Two qubits with XY exchange, and two modes with anisotropic coupling

With Pauli matrices X, Y, Z and untruncated oscillators a and b, in units of a's quantum,
H = 0.25(Z₁ + Z₂) + X₁X₂ + Y₁Y₂ + a†a + b†b + [(0.5X₁ + 0.25iY₁)a† + h.c.] + [(0.3(X₁ + X₂) + 0.15i(Y₁ + Y₂))b† + h.c.].
Bound the ground energy E from below, by sums of squares and by constraints on the ground state's moments.

Bounds are rounded outwards (lower ones down, upper ones up). Gaps and percentages come from the printed numbers, unless stated otherwise.

H is real and commutes with Z₁Z₂(−1)^(a†a + b†b). A Ritz state with up to 6 quanta gives E ≤ −2.09605478, which is S ≈ 0.0961 below the uncoupled level at −2.000. Dropping the squares A†A with A = 0.5X₁ + 0.25iY₁ + a and A†A with A = 0.3(X₁ + X₂) + 0.15i(Y₁ + Y₂) + b leaves −0.5375 + 0.59Z₁ + 0.34Z₂ + 0.82X₁X₂ + 0.955Y₁Y₂, so E ≥ −2.3301, a gap of 2.4 S.

Any other squares A†A may be dropped too, if what remains acts on the qubits alone. Letting A combine a, a†, b, b† and qubit operators of the same symmetry gives −2.1008, closing 98% of that gap. Further terms in A, the best pair first, with the runners-up in brackets:
Z₁Z₂a and Z₁Z₂a†: −2.09660, 99.8% closed (in their place, the pair with Y₁Y₂a would reach about −2.09674 and that with Z₁a −2.09827).

Pruned and rounded, such a certificate is H = R + Σ Qᵢⱼvᵢ†vⱼ, with Q positive semidefinite and given by its lower triangle:
v = (X₁, iY₁, X₂, iY₂, iY₁Z₂, Z₁X₂, a, a†, b),
Q = [0.406; 0.006, 0.147; 0.019, 0.141, 0.171; 0.088, 0, 0.023, 0.032; −0.308, 0.161, 0.16, −0.06, 0.429; −0.106, 0.141, 0.117, −0.033, 0.235, 0.174; 0.403, 0.171, 0.071, 0.023, −0.164, 0.104, 0.932; 0.097, −0.079, −0.071, 0.023, −0.164, −0.104, 0, 0.068; 0.3, 0.15, 0.3, 0.15, 0, 0, 0, 0, 1].
Expanding reproduces H's terms with oscillators, for example:
X₁a: 0.403 + 0.097 = 0.5
iY₁a: −0.171 − 0.079 = −0.25
X₁b: 0.3
iY₁b: −0.15
X₂b: 0.3
iY₂b: −0.15
a†a: 0.932 + 0.068 = 1
b†b: 1
X₂a: 0.071 − 0.071 = 0
iY₂a: −0.023 + 0.023 = 0
What remains is R = −1.427 + 0.028Z₁ − 0.026Z₂ + 0.68(X₁X₂ + Y₁Y₂) − 0.682Z₁Z₂, whose lowest eigenvalue gives E ≥ −2.111. This short version closes 94% of the first gap.

Allowing every A that is linear in the oscillators is the same as minimizing ⟨H⟩ over moments of degree 2 with all ⟨A†A⟩ ≥ 0, and gives −2.096132. An eigenstate also has ⟨[H, O]⟩ = 0, which that optimum violates. Of the most violated cases, these four gain most, with shares from unrounded bounds:
[H, X₁Z₂a] = −0.5Z₂ + 0.25Z₁Z₂ − 2iY₂a − X₁Z₂a + 0.5iY₁Z₂a − 0.5(Z₁Z₂a² − Z₁Z₂a†a) + 0.3(X₁X₂ab − X₁X₂b†a − Z₁Z₂ab + Z₁Z₂b†a) − 0.6i(X₁Y₂ab + X₁Y₂b†a) has the mean 0.0040. Imposed alone, it closes 6.6% of what is left.
[H, iY₁a] = 0.25 − 0.5Z₁ + 0.5X₁a − iY₁a − 2Z₁X₂a − Z₁a² − Z₁a†a − 0.6(Z₁ab + Z₁b†a) has the mean 0.0040. Imposed alone, it closes 4.4% of what is left.
[H, Z₁X₂a] = −0.25X₁X₂ − 0.5iY₁X₂ − 2iY₁a − Z₁X₂a + 0.5iZ₁Y₂a + 0.5(X₁X₂a² − X₁X₂a†a) − i(Y₁X₂a² + Y₁X₂a†a) + 0.3(X₁X₂ab − X₁X₂b†a − Z₁Z₂ab + Z₁Z₂b†a) − 0.6i(Y₁X₂ab + Y₁X₂b†a) has the mean 0.0032. Imposed alone, it closes 4.1% of what is left.
[H, iY₂a] = −0.5iX₁Y₂ + 0.25Y₁Y₂ + 0.5X₂a − iY₂a − 2X₁Z₂a − 0.6(Z₂ab + Z₂b†a) has the mean 0.0032. Imposed alone, it closes 4.0% of what is left.
A ground state has ⟨O†[H, O]⟩ ≥ 0 as well, since O cannot lower its energy. The cases that limit the fourth moments are
O = a²: ⟨X₁a†²a + 0.5iY₁a†²a + 2a†²a²⟩ ≤ 0.
O = ab: ⟨0.3(X₁a†b†a + X₂a†b†a) + 0.15i(Y₁a†b†a + Y₂a†b†a) + 0.5X₁a†b†b + 0.25iY₁a†b†b + 2a†b†ab⟩ ≤ 0.
O = b²: ⟨0.6(X₁b†²b + X₂b†²b) + 0.3i(Y₁b†²b + Y₂b†²b) + 2b†²b²⟩ ≤ 0.

In the table O runs over the products whose commutator fits the degree, and ⟨Oᵢ†[H, Oⱼ]⟩ is a positive matrix.
constraints | moments | lower bound | gap/S | time
degree 2: squares | 65 | −2.096132 | 8.0e-4 | 20 ms
and [H, O] | 65 | −2.096074 | 2.0e-4 | 20 ms
and O†[H, O] | 65 | −2.096073 | 1.9e-4 | 40 ms
degree 4: squares alone | 291 | −2.096132 | 8.0e-4 | 0.2 s
and O†[H, O] for O = a², ab, b² | 291 | −2.09605490 | 1.2e-6 | 0.2 s
and [H, O] | 291 | −2.09605483 | 5.2e-7 | 0.3 s
and O†[H, O] | 291 | −2.09605481* | 3.1e-7 | 0.5 s
*Proved, but the solver was too inaccurate to tell whether these constraints give more.
Squares of degree 4 alone gain nothing, as their quartic terms cannot cancel. The solver's residuals are bounded with the ground state's ‖aᵏψ‖ ≤ 0.75ᵏ and ‖bᵏψ‖ ≤ 0.9ᵏ, which follow from taking those powers for O. Maximizing ⟨H⟩ under the last row's constraints gives E ≤ −2.0960547 with no trial state.

With ⟨H⟩ held below the Ritz bound, the sixth row encloses these moments of the equal mixture of ground states:
moment | first row's optimum (uncertified) | proved
⟨Z₁⟩ | −0.016 | [−0.0161, −0.0160]
⟨Z₂⟩ | 0.048 | [0.0479, 0.0480]
⟨X₁X₂⟩ | −0.995 | [−0.9948, −0.9947]
⟨Y₁Y₂⟩ | −0.945 | [−0.9450, −0.9449]
⟨X₁a⟩ | −0.176 | [−0.1756, −0.1755]
⟨iY₁a⟩ | 0.047 | [0.0474, 0.0475]
⟨X₁b⟩ | −0.001 | [−0.0013, −0.0012]
⟨iY₁b⟩ | 0.003 | [0.0029, 0.0030]
⟨X₂b⟩ | 0.001 | [0.0014, 0.0015]